Handy–Bessis bounds for the potential 6/r⁴ − 1/r − r² + 0.25r³ + 0.1r⁶ (two dimensions, ℓ = 1)

A particle in two dimensions has H = p² + V(r), with V = 6/r⁴ − 1/r − r² + 0.25r³ + 0.1r⁶ and ħ = 2m = 1. Its angular momentum is ℓ = 1. Bound the lowest level of this sector, E₀.

Bounds, including derived ones, are rounded outwards (lower ones down, upper ones up). Widths come from the printed numbers.

The reduced radial function u obeys −u″ + Uu = Eu, with U = 6r⁻⁴ + 0.75r⁻² − r⁻¹ − r² + 0.25r³ + 0.1r⁶, and vanishes at the origin faster than any power. The lowest state has no node, so μₜ = ∫rᵗu dr are the moments of a positive measure. For a test function h, (H − E)h = R with
  R = −h″ + (0.1r⁶ + 0.25r³ − r² − r⁻¹ + 0.75r⁻² + 6r⁻⁴ − E)h.
At E = E₀, ∫Ru dr = 0. Taking h = rᵗ for any integer t gives
  0.1μₜ₊₆ + 0.25μₜ₊₃ − μₜ₊₂ − Eμₜ − μₜ₋₁ − 0.25(2t + 1)(2t − 3)μₜ₋₂ + 6μₜ₋₄ = 0
With μ₀ = 1, in terms of E, μ₁, μ₋₁, μ₂, μ₋₂, μ₃, μ₋₃, μ₄, μ₋₄ and μ₅,
  μ₆ = 10E + 10μ₋₁ + 10μ₂ − 7.5μ₋₂ − 2.5μ₃ − 60μ₋₄
  μ₋₅ = (20μ₁ + 20Eμ₋₁ − 5μ₂ + 20μ₋₂ + 25μ₋₃ − 2μ₅)/120
  μ₇ = 10 + 10Eμ₁ − 7.5μ₋₁ + 10μ₃ − 60μ₋₃ − 2.5μ₄
  μ₋₆ = (20 − 5μ₁ + 20Eμ₋₂ + 20μ₋₃ − 2μ₄ + 105μ₋₄)/120

Their Hankel matrix must be positive, also when weighted by r. Where that fails, some h has R > 0, which the integral above forbids at E₀. At E = 3.3,
  h = 80r² − 625r + 1799 − 2439r⁻¹ + 1790r⁻² − 740r⁻³ + 170r⁻⁴ − 20r⁻⁵ + r⁻⁶
  h″ = 160 − 4878r⁻³ + 10740r⁻⁴ − 8880r⁻⁵ + 3400r⁻⁶ − 600r⁻⁷ + 42r⁻⁸
  R = 8r⁸ − 62.5r⁷ + 179.9r⁶ − 223.9r⁵ − 57.25r⁴ + 1000.75r³ − 2655.75r² + 4867r − 7386.6 + 6563.45r⁻¹ − 1813.75r⁻² − 29r⁻³ + 1574.5r⁻⁴ − 6413r⁻⁵ + 7484.2r⁻⁶ − 3856r⁻⁷ + 978.75r⁻⁸ − 120r⁻⁹ + 6r⁻¹⁰
R is positive for r > 0, with minimum 0.18 at r ≈ 1.65. As h > 0 too, the local energy E + R/h exceeds E, and E₀ > 3.3 (Barta).
The table has the best bounds found as more moments are used, each with an exactly checked h. Diagonalization guides the search for E. The interval's width is relative to the first excitation energy in this sector, E₁ − E₀ ≈ 9.60.

moments | matrix size | E₀ | width | seconds
r⁻⁶ to r⁴ | 6 | ≥ −2.5 | — | 0.04
r⁻⁷ to r⁵ | 7 | ≥ 0.9 | — | 0.04
r⁻⁸ to r⁶ | 8 | [1.1, 109.3] | 11 | 0.1
r⁻⁹ to r⁷ | 9 | [1.7, 78.5] | 8.0 | 0.1
r⁻¹¹ to r⁹ | 11 | [4.2, 7.0] | 0.29 | 0.1
r⁻¹³ to r¹¹ | 13 | [4.63, 5.10] | 0.049 | 0.2
r⁻¹⁵ to r¹³ | 15 | [4.841, 4.923] | 0.0085 | 0.3
r⁻¹⁷ to r¹⁵ | 17 | [4.870, 4.886] | 0.0017 | 0.4
r⁻²¹ to r¹⁹ | 21 | [4.87812, 4.87859] | 4.9×10⁻⁵ | 0.7

With moments from r⁻¹³ to r¹¹: without the matrix weighted by r, only E₀ ≥ 1.2 is found.

E₀ is concave in the coefficient of r⁶ in V, with slope ⟨r⁶⟩. The same method gives E₀ ≥ 4.63435 at 0.09 and E₀ ≥ 5.10555 at 0.11. The chords to E₀ ≤ 4.87859 at 0.1 put ⟨r⁶⟩ in [22.6, 24.5], and diagonalization gives 23.5.

Let E* be the lowest level for ℓ = 2. With test functions h,
  R = −h″ + (0.1r⁶ + 0.25r³ − r² − r⁻¹ + 3.75r⁻² + 6r⁻⁴ − E)h
  0.1μₜ₊₆ + 0.25μₜ₊₃ − μₜ₊₂ − Eμₜ − μₜ₋₁ − 0.25(2t + 3)(2t − 5)μₜ₋₂ + 6μₜ₋₄ = 0
  μ₆ = 10E + 10μ₋₁ + 10μ₂ − 37.5μ₋₂ − 2.5μ₃ − 60μ₋₄
  μ₋₅ = (20μ₁ + 20Eμ₋₁ − 5μ₂ + 20μ₋₂ − 35μ₋₃ − 2μ₅)/120
  μ₇ = 10 + 10Eμ₁ − 37.5μ₋₁ + 10μ₃ − 60μ₋₃ − 2.5μ₄
Moments from r⁻²¹ to r¹⁹ put E* in [6.29623, 6.29681], and E* − E₀ in [1.41764, 1.41869].